An exciton in a spherical nanocrystal with an ionized acceptor

An electron (1) and a hole (2) have the mass ratio m₂/m₁ = 4. In excitonic units, without image forces, H = −0.4∇₁² − 0.1∇₂² + 1/r₁ − 1/r₂ − 1/r₁₂, in the continuum ball r < 0.5, with ψ = 0 at its wall. Enclose E, the lowest L = 0 level.

Bounds are rounded outwards (lower ones, floors and orbital energies down, and upper ones and Ritz values up). Gaps and differences come from the printed numbers.

With T₁ and T₂ the kinetic terms, 0.2T₁ + 0.01T₂ − 1/r₁₂ is hydrogen-like with 1/μ = 0.162, so it's at least −μ/2 ≥ −3.09. The rest, with 0.8T₁ and 0.99T₂, has independent particles. Their orbitals, bounded by local energies and named as in hydrogen, put floors under the first levels. The last column is an estimate from above, from the largest basis below.
level | orbitals | their energies | floor | Ritz value
1 | 1s 1s | 17.35, −1.73 | 12.53 | 14.90
2 | 1s 2s | 17.35, 9.16 | 23.42 | 26.35
3 | 2p 2p | 29.51, 4.17 | 30.59 | 36.35
4 | 1s 3s | 17.35, 27.99 | 42.25 | 45.33
5 | 2p 3p | 29.51, 18.85 | 45.27 | 51.39
Given a floor ρ under level 2, Temple's inequality is E ≥ ⟨H⟩ − variance/(ρ − ⟨H⟩) for ⟨H⟩ < ρ. Lehmann's method optimizes it, and can use any later floor that exceeds the previous level's Ritz value, as at levels 2, 3 and 4.

Let x₁, x₂ and x₁₂ be the distances in units of the radius. Trial functions are (1 − x₁)(1 − x₂) times a polynomial Q in them.
Q = 1 has, in the unit ball, ⟨−½∇₁²⟩ = 5, ⟨−½∇₂²⟩ = 5, ⟨1/x₁⟩ = 5/2, ⟨1/x₂⟩ = 5/2 and ⟨1/x₁₂⟩ = 25/14. In H these count 3.2, 0.8, 2, −2 and −2 times. So ⟨H⟩ ≈ 16.000 + 4.000 + 5.000 − 5.000 − 3.571, and E ≤ 16.43. With variance 115.4, Temple subtracts 115.4/6.991: E ≥ −0.1, which is weaker than level 1's floor.
Q = 3 + x₁ − 2x₂ − x₁₂ has ⟨−½∇₁²⟩ = 49731/9802, ⟨−½∇₂²⟩ = 30261/4901, ⟨1/x₁⟩ = 11759/4901, ⟨1/x₂⟩ = 15701/4901 and ⟨1/x₁₂⟩ = 796/377. So ⟨H⟩ ≈ 16.235 + 4.940 + 4.799 − 6.407 − 4.223, and E ≤ 15.35. With variance 63.74, Temple subtracts 63.74/8.076: E ≥ 7.45, which is weaker than level 1's floor.
Q = −20 − 19x₁ + 29x₂ + 7x₁₂ + 10x₁² + 6x₁x₂ − 12x₂² + 3x₁x₁₂ − 5x₂x₁₂ − 2x₁₂² has ⟨−½∇₁²⟩ ≈ 4.98112, ⟨−½∇₂²⟩ ≈ 6.70394, ⟨1/x₁⟩ ≈ 2.36204, ⟨1/x₂⟩ ≈ 3.48055 and ⟨1/x₁₂⟩ ≈ 2.06999. So ⟨H⟩ ≈ 15.940 + 5.363 + 4.724 − 6.961 − 4.140, and E ≤ 14.93. With variance 6.678, Temple subtracts 6.678/8.494: E ≥ 14.13.

All Q up to a given degree, with gaps relative to ⟨1/r₁₂⟩ ≈ 4.14:
degree | functions | level whose floor is used | Lehmann lower | Ritz upper | relative gap | seconds, given the integrals
0 | 1 | 2 | −1 | 16.5 | 4.2 | 0.01
1 | 4 | 2 | 8.6 | 15.30 | 1.6 | 0.02
2 | 10 | 2 | 14.45 | 14.923 | 0.11 | 0.01
3 | 20 | 4 | 14.883 | 14.8982 | 0.0037 | 0.02
4 | 35 | 4 | 14.89612 | 14.896854 | 1.8e-4 | 0.02
5 | 56 | 4 | 14.896738 | 14.8968088 | 1.7e-5 | 0.02
7 | 120 | 4 | 14.8968008 | 14.89680523 | 1.1e-6 | 0.03
9 | 220 | 4 | 14.89680445 | 14.89680511 | 1.6e-7 | 0.07
The first of these printed bounds to beat the floor 12.53 is at degree 2.

At degree 5, keeping only some powers of x₁₂, with the best Ritz value standing for E:
powers | functions | Lehmann | Ritz | E − Lehmann | Ritz − E
0 only | 21 | 14.59 | 15.00 | 0.31 | 0.10
0, 2, 4 | 34 | 14.74 | 14.912 | 0.16 | 0.015
0, 1 | 36 | 14.875 | 14.9004 | 0.022 | 0.0036

The best function's kinetic energies are 15.93 and 5.341, and the central charge contributes 4.722 and −6.953 (uncertified). As the radius varies:
radius | lower | upper
0.3 | 47.7080 | 47.7081
0.4 | 25.1580 | 25.1581
0.5 | 14.8968 | 14.8969
0.6 | 9.4093 | 9.4094